Squares of differential operators for a quartic dispersion

(a) On the line, with p = −i d/dx, let H = p⁴ + px²p + x⁴ − 4x². Enclose E₀, the infimum of ⟨H⟩.
(b) As in (a), with H = p⁴ + px²p + 4x⁴ − 4x².

Bounds are rounded outwards (lower ones down, upper ones up). Gaps and percentages come from the rounded numbers as printed.

(a) H is real, so take ψ real. Products are reduced by parts: ∫fψψ′ = −½∫f′ψ², ∫fψ′ψ″ = −½∫f′ψ′² and ∫fψψ″ = ∫(½f″ψ² − fψ′²).

The squares
  ‖ψ″ − (1/2)x²ψ + (11/10)ψ‖² = ⟨p⁴ + px²p − (11/5)p² + (1/4)x⁴ − (11/10)x² + 21/100⟩
  (3/4)‖x²ψ − (31/15)ψ‖² = ⟨(3/4)x⁴ − (31/10)x² + 961/300⟩
  (11/5)‖ψ′ + (3/11)xψ‖² = ⟨(11/5)p² + (9/55)x² − 3/5⟩
  (2/55)‖xψ‖² = ⟨(2/55)x²⟩
add up to ⟨H + 211/75⟩, so E₀ ≥ −211/75 > −2.814.

Mixing xψ′ into the squares does better:
  ‖ψ″ + x²ψ + (17/10)xψ′ + (1/5)ψ‖² = ⟨p⁴ + (89/100)px²p − (21/10)p² + x⁴ − (47/10)x² + 17/10⟩
  (11/100)‖xψ′ + (6/11)ψ‖² = ⟨(11/100)px²p − 3/110⟩
  (21/10)‖ψ′ + (4/7)xψ‖² = ⟨(21/10)p² + (24/35)x² − 6/5⟩
  (1/70)‖xψ‖² = ⟨(1/70)x²⟩
These add up to ⟨H + 26/55⟩, so E₀ ≥ −26/55 > −0.473.

The state e^(−x²/3) has ⟨p⁴⟩ = 1/3, ⟨px²p⟩ = 3/4, ⟨x⁴⟩ = 27/16 and ⟨x²⟩ = 3/4, so E₀ ≤ 1/3 + 3/4 + 27/16 − 3 = −11/48 < −0.229.

The state (1 + x²/3)e^(−x²/2) has ⟨p⁴⟩ = 19/68, ⟨px²p⟩ = 59/68, ⟨x⁴⟩ = 131/68 and ⟨x²⟩ = 29/34, so E₀ ≤ 19/68 + 59/68 + 131/68 − 58/17 = −23/68 < −0.338.

So −0.473 ≤ E₀ ≤ −0.338, a gap of 4.3% of the height above the least value of H's Weyl symbol (3.15). Numerically (uncertified) E₀ ≈ −0.3469. On the same scale the lower bounds −2.814 and −0.473 miss it by 78% and 4.0%, and the upper bounds −0.229 and −0.338 by 3.7% and 0.28%.

(b) The squares
  ‖ψ″ − (1/2)x²ψ + (1/2)ψ‖² = ⟨p⁴ + px²p − p² + (1/4)x⁴ − (1/2)x² − 3/4⟩
  (15/4)‖x²ψ − (3/5)ψ‖² = ⟨(15/4)x⁴ − (9/2)x² + 27/20⟩
  ‖ψ′ + xψ‖² = ⟨p² + x² − 1⟩
add up to ⟨H − 2/5⟩, so E₀ ≥ 2/5 = 0.4.

Mixing xψ′ into the squares does better:
  ‖ψ″ + 2x²ψ + (67/30)xψ′ + (9/10)ψ‖² = ⟨p⁴ + (889/900)px²p − (121/30)p² + 4x⁴ − (49/5)x² + 14/5⟩
  (11/900)‖xψ′ − (9/11)ψ‖² = ⟨(11/900)px²p + 1/55⟩
  (121/30)‖ψ′ + (145/121)xψ‖² = ⟨(121/30)p² + (4205/726)x² − 29/6⟩
  (29/3630)‖xψ‖² = ⟨(29/3630)x²⟩
These add up to ⟨H − 133/66⟩, so E₀ ≥ 133/66 > 2.015.

The state e^(−2x²/3) has ⟨p⁴⟩ = 4/3, ⟨px²p⟩ = 3/4, ⟨x⁴⟩ = 27/64 and ⟨x²⟩ = 3/8, so E₀ ≤ 4/3 + 3/4 + 27/16 − 3/2 = 109/48 < 2.271.

The state (1 + x²/3)e^(−5x²/6) has ⟨p⁴⟩ = 1475/1476, ⟨px²p⟩ = 131/164, ⟨x⁴⟩ = 423/820 and ⟨x²⟩ = 35/82, so E₀ ≤ 1475/1476 + 131/164 + 423/205 − 70/41 = 7949/3690 < 2.155.

So 2.015 ≤ E₀ ≤ 2.155, a gap of 5.4% of the height above the least value of H's Weyl symbol (2.61). Numerically (uncertified) E₀ ≈ 2.1140. On the same scale the lower bounds 0.400 and 2.015 miss it by 66% and 3.8%, and the upper bounds 2.271 and 2.155 by 6.0% and 1.6%.